Borromean windows of AABC and its parts, in Morse wells

Particles move in the three-dimensional continuum at zero total momentum, with H = Σkᵢpᵢ² + gΣxᵢⱼ v(rᵢⱼ), p = −i∇ and v(r) = 3 exp(−2r) − exp(−r). Here k = ħ²/2m is 1 for A, 1/10 for B and 1 for C, and x is 1.8 for AA, 1 for AB, 1.5 for AC and 1 for BC. Like particles are bosons. For AAB, AAC, ABC and AABC, numbered as written, bound the critical g above which H has negative spectrum. Which can be bound while none of their parts is?

Bounds are rounded outwards (lower ones down, upper ones up), which can only narrow a proved window. The table's ratios come from the printed bounds, and are also rounded outwards.

Counting nodes at zero energy shows that p² + gv first binds at g₀ ∈ [3.1332, 3.1333]. So a pair binds at g₀(kᵢ + kⱼ)/x, which is in [3.481, 3.482] for AA, [3.446, 3.447] for AB, [4.177, 4.178] for AC and [3.446, 3.447] for BC.
If the kinetic energy T is at least Σaᵢⱼpᵢⱼ², with each pᵢⱼ conjugate to rᵢⱼ, then H ≥ 0 for g ≤ g₀ min(a/x). The naive shares (kᵢ + kⱼ)/(number of bodies − 1) drop each pair's overall motion, and Hall and Post's (kᵢ + kⱼ)(mᵢ + mⱼ)/Σm do not. Better still, take a simplex with squared edges Dᵢⱼ, put (Dⱼₗ − Dᵢₗ)/2Dᵢⱼ of each spectator's pₗ into pᵢⱼ, match T whenever pᵢ = −pⱼ and the rest vanish, and tune D until a is nearly proportional to x. Shares and their equations are exact rationals, used unrounded, and decimals of a/x are rounded down. In the other direction, a trial state has negative energy above g = ⟨T⟩/⟨−Σxv⟩.

AAB. For AA and AB, the naive a/x = (5/9, 11/20) gives 1.723, and Hall and Post's (5/27, 1.008) gives only 0.580. Edges D₁₂ = 24 and D₁₃ = 17 give p₁₂ = (p₁ − p₂)/2 and p₁₃ = (p₁ − p₃)/2 − (7/34)p₂. Matching needs
a₁₂ + (288/289) a₁₃ = 2
(1/4) a₁₂ + (314/289) a₁₃ = 11/10
so T = (778/605) p₁₂² + (867/1210) (p₁₃² + p₂₃²). Now a/x ≥ (0.7144, 0.7165), and nothing binds up to 2.238.

AAC. For AA and AC, the naive a/x = (5/9, 2/3) gives 1.740, and Hall and Post's (20/27, 8/9) gives 2.320. Edges D₁₂ = 18 and D₁₃ = 20 give p₁₂ = (p₁ − p₂)/2 and p₁₃ = (p₁ − p₃)/2 + (1/20)p₂. Matching needs
a₁₂ + (81/200) a₁₃ = 2
(1/4) a₁₂ + (521/400) a₁₃ = 2
so T = (1436/961) p₁₂² + (1200/961) (p₁₃² + p₂₃²). Now a/x ≥ (0.8301, 0.8324), and nothing binds up to 2.600.

ABC. For AB, AC and BC, the naive a/x = (11/20, 2/3, 11/20) gives 1.723, and Hall and Post's (1.008, 2/9, 1.008) gives only 0.696. Edges D₁₂ = 45, D₁₃ = 67 and D₂₃ = 45 give p₁₂ = (p₁ − p₂)/2 − (11/45)p₃, p₁₃ = (p₁ − p₃)/2 and p₂₃ = (p₂ − p₃)/2 + (11/45)p₁. Matching needs
a₁₂ + (1/4) a₁₃ + 0.0653 a₂₃ ≈ 1.1
0.5542 a₁₂ + a₁₃ + 0.5542 a₂₃ ≈ 2
0.0653 a₁₂ + (1/4) a₁₃ + a₂₃ ≈ 1.1
so T ≈ 0.7612 p₁₂² + 1.156 p₁₃² + 0.7612 p₂₃². Now a/x ≥ (0.7612, 0.7708, 0.7612), and nothing binds up to 2.384.

AABC. For AA, AB, AC and BC, the naive a/x = (10/27, 11/30, 4/9, 11/30) gives 1.148, and Hall and Post's (0.1709, 0.9307, 8/39, 0.9307) gives only 0.535. Edges D₁₂ = 64, D₁₃ = 44, D₁₄ = 68 and D₃₄ = 46 give p₁₂ = (p₁ − p₂)/2, p₁₃ = (p₁ − p₃)/2 − (5/22)p₂ − (1/4)p₄, p₁₄ = (p₁ − p₄)/2 + (1/34)p₂ + (1/68)p₃ and p₃₄ = (p₃ − p₄)/2 + (6/23)(p₁ + p₂). Matching needs
a₁₂ + 1.0579 a₁₃ + 0.4429 a₁₄ ≈ 2
(1/4) a₁₂ + 1.0744 a₁₃ + 0.2357 a₁₄ + 0.0572 a₃₄ ≈ 1.1
(1/4) a₁₂ + 0.5630 a₁₃ + 1.2803 a₁₄ + 0.5789 a₃₄ ≈ 2
(1/8) a₁₃ + 0.5298 a₁₄ + a₃₄ ≈ 1.1
so T ≈ 1.021 p₁₂² + 0.5686 (p₁₃² + p₂₃²) + 0.8514 (p₁₄² + p₂₄²) + 0.5778 p₃₄². Now a/x ≥ (0.5674, 0.5686, 0.5675, 0.5778), and nothing binds up to 1.777.

Sums of correlated Gaussians (their number and time in brackets) give upper bounds. The last column is the critical g relative to the g at which one of the cluster's pairs first binds, so it is at most 1.
cluster | critical g ≥ | ≤, small basis | ≤, large basis | ratio
AAB | 2.238 | 2.729 (8, 0.2 s) | 2.697 (32, 1.9 s) | [0.649, 0.783]
AAC | 2.600 | 3.174 (8, 0.2 s) | 3.113 (32, 1.1 s) | [0.746, 0.895]
ABC | 2.384 | 2.967 (8, 0.08 s) | 2.877 (32, 0.6 s) | [0.691, 0.835]
AABC | 1.777 | 2.327 (10, 0.3 s) | 2.281 (48, 5.9 s) | [0.515, 0.662]
AAB is bound with no bound part for 2.697 < g ≤ 3.446. AAC is bound with no bound part for 3.113 < g ≤ 3.481. ABC is bound with no bound part for 2.877 < g ≤ 3.446. AABC has negative spectrum before any pair does, but AAB is only excluded up to 2.238, so which of them binds first is undecided.